One proton and six neutrons in the 0g9/2 shell with an attraction in J = 9 pairs alone: bounds on the lowest I = 5/2, T = 5/2 level

One proton and six neutrons occupy one j = 9/2 orbit, a finite basis of 20 states. In MeV,
H = −n₉,
where n_J counts the pairs of angular momentum J = 0, …, 9 (isospin 1 for even J, 0 for odd). The lowest level thus has as many J = 9 pairs as its quantum numbers permit. Bound E, the lowest of the ten levels with total spin I = 5/2 and isospin T = 5/2.

Bounds are rounded outwards (lower ones down, upper ones up). Gaps and percentages come from the printed numbers.

⟨H⟩ depends only on the mean n_J ≥ 0, so minimizing it under any conditions that every state obeys bounds E from below. There are 7·6/2 = 21 pairs, so E ≥ 21·(−1) = −21. Written as a sum over pairs, T² fixes Y = n₀ + n₂ + n₄ + n₆ + n₈ at T(T + 1)/2 + 3·7·5/8 = 35/2. Likewise I² fixes X = 2 n₁ + 6 n₂ + 12 n₃ + 20 n₄ + 30 n₅ + 42 n₆ + 56 n₇ + 72 n₈ + 90 n₉ at I(I + 1) + 7·5·j(j + 1) = 35/4 + 3465/4 = 875. These sum rules give −3.50, at n₄ = 175/22, n₆ = 105/11 and n₉ = 7/2.

The square of the rank-k multipole operator (k = 2, …, 9) can't be negative. Recoupled into pairs, it is G_k = 7 + 2 Σ R_k(J) n_J ≥ 0, with R_k(J) = −10(−1)^J{9/2 9/2 J; 9/2 9/2 k} (a 6j symbol). The isovector one (k ≥ 1) is G′_k = 21 + 2 (Σ_(J even) − 3 Σ_(J odd)) R_k(J) n_J ≥ 0. The SO(5) quasi-spin Casimir gives n₀ = [(7 − v)(19 − v)/4 + t(t + 1) − 35/4]/10 at seniority v and reduced isospin t. State counting allows (v, t) = (3, 3/2), (3, 1/2), (5, 5/2) and (5, 3/2), with n₀ = 11/10, 4/5, 7/10 and 1/5, so 1/5 ≤ n₀ ≤ 11/10.

Of these 19 inequalities the minimum violates four. Each step imposes the violated one that raises the bound most. Bounds come from the unrounded minima.
1. G′₁ = 21 − (198 n₀ − 570 n₁ + 174 n₂ − 450 n₃ + 118 n₄ − 234 n₅ + 30 n₆ + 78 n₇ − 90 n₈ + 486 n₉)/99 is −77/9 there. Imposing G′₁ ≥ 0 gives E ≥ −2.90, at n₁ ≈ 0.602, n₄ ≈ 5.55, n₆ ≈ 11.95 and n₉ ≈ 2.90. In its place, G₇ (which was −2.6) would give no gain, G₈ (which was −1.6) would give no gain and n₀ ≥ 1/5 would give no gain.
2. G₂ = 7 + (66 n₀ + 58 n₁ + 43 n₂ + 23 n₃ + n₄ − 19 n₅ − 32 n₆ − 32 n₇ − 12 n₈ + 36 n₉)/33 is −0.20 there. Imposing G₂ ≥ 0 gains nothing, but moves the minimum to n₁ ≈ 0.602, n₂ ≈ 0.318, n₄ ≈ 5.03, n₆ ≈ 12.15 and n₉ ≈ 2.90.
3. G₇ = 7 − (43758 n₀ − 5746 n₁ − 21216 n₂ + 11424 n₃ + 11288 n₄ − 19176 n₅ + 12597 n₆ − 4603 n₇ + 927 n₈ − 81 n₉)/21879 is −2.1 there. Imposing G₇ ≥ 0 gains nothing, but moves the minimum to n₀ ≈ 0.723, n₁ ≈ 0.602, n₂ ≈ 2.55, n₆ ≈ 14.23 and n₉ ≈ 2.90.
4. G₆ = 7 + (858 n₀ + 130 n₁ − 416 n₂ − 160 n₃ + 328 n₄ + 104 n₅ − 365 n₆ + 247 n₇ − 75 n₈ + 9 n₉)/429 is −5.89 there. Imposing G₆ ≥ 0 gains nothing, but moves the minimum to n₁ ≈ 0.6016, n₂ ≈ 1.402, n₄ ≈ 4.465, n₆ ≈ 10.745, n₈ ≈ 0.8877 and n₉ ≈ 2.898.
5. G′₂ = 21 + (66 n₀ − 174 n₁ + 43 n₂ − 69 n₃ + n₄ + 57 n₅ − 32 n₆ + 96 n₇ − 12 n₈ − 108 n₉)/33 is −0.44 there. Imposing G′₂ ≥ 0 gains nothing, but moves the minimum to n₀ ≈ 0.143, n₁ ≈ 0.602, n₂ ≈ 1.51, n₄ ≈ 4.17, n₆ ≈ 10.68, n₈ ≈ 1.00 and n₉ ≈ 2.90.
6. Imposing n₀ ≥ 1/5 gains nothing, but moves the minimum to n₀ = 1/5, n₁ ≈ 0.602, n₂ ≈ 1.55, n₄ ≈ 4.06, n₆ ≈ 10.65, n₈ ≈ 1.04 and n₉ ≈ 2.90.
Now all 19 hold, and G₂ and G′₂ are no longer tight. The linear program's multipliers give a certificate, in which no term after the first is negative in this sector. Using Σ n_J = 21,
H = −371/128 + (5/44) n₃ + (7/22) n₅ + (27/44) n₇ + (9/128) G′₁ + (95/176) (Y − 35/2) − (1/352) (X − 875) ≥ −371/128.
Leaving out one group at a time, the linear program falls to −3.50 without the G′_k, and can spare seniority, the even-rank G_k or the odd-rank G_k.

Trial states in this sector bound E from above. One of greatest G₂, with n_J ≈ 0.66, 0.27, 3.01, 0.81, 4.10, 0.49, 3.73, 0.38, 6.01, 1.55, gives E ≤ −1.55. The best I = 5/2, T = 5/2 vector in 134 determinants (60 ms), with n_J ≈ 0.60, 0.25, 2.94, 0.82, 4.17, 0.57, 3.86, 0.29, 5.93, 1.57, gives E ≤ −1.57. The best vector's excess of 1.33 MeV over −2.90 comes from the certificate's terms (multiplier times value in the unrounded state), led by (9/128)·12.4 for G′₁ (66%), (7/22)·0.568 for n₅ (14%), (27/44)·0.288 for n₇ (13%) and (5/44)·0.817 for n₃ (7%).

For O of the form a†a†a† (T1) or a†a†a (T2), the three-body terms of O†O + OO† ≥ 0 cancel, which leaves 49 matrix conditions on the n_J, of size ≤ 10. Another minimum of the linear program violates eleven, above all T2 at rank 11/2 and isospin 1/2. That one implies −20 n₀ + 102 n₁ − 31 n₂ + 134 n₃ − n₄ + 65 n₅ + 2 n₆ + 31 n₇ + 26 n₈ − 52 n₉ ≥ 0, where step 6 has −97, and this cut alone gives −2.87. With all 49, a minimum (uncertified) has n_J ≈ 0.80, 0.38, 3.92, 0.77, 3.61, 0.00, 3.42, 0.00, 5.76, 2.35.
conditions | E ≥ | gap | time
sum rules | −3.50 | 193% | <1 ms
linear program | −2.90 | 133% | 2 ms
+ T1 | −2.90 | 133% | 20 ms
+ T2 | −2.35 | 78% | 50 ms
Gaps to the upper bound are shares of the 1 MeV spread of the pair energies. So −2.35 ≤ E ≤ −1.57 MeV, with the lower bound from the T2 row, whose own certificate isn't printed.

Adding ⟨H⟩ ≤ −1.57 and extremizing each n_J encloses its mean in the true lowest state.
J | linear program | + T1, T2
0 | 0.20 to 1.10 | 0.20 to 1.10
1 | 0.00 to 1.93 | 0.00 to 1.58
2 | 0.00 to 6.43 | 0.70 to 4.99
3 | 0.00 to 1.93 | 0.00 to 1.93
4 | 0.49 to 9.39 | 1.83 to 7.48
5 | 0.00 to 1.93 | 0.00 to 1.93
6 | 0.00 to 11.26 | 2.07 to 9.45
7 | 0.00 to 1.93 | 0.00 to 1.37
8 | 0.74 to 7.83 | 2.56 to 6.81
9 | 1.57 to 2.90 | 1.57 to 2.35
An average state of this isospin has n₉ = 133/110, so the lowest one has at least 1.2 times as many J = 9 pairs.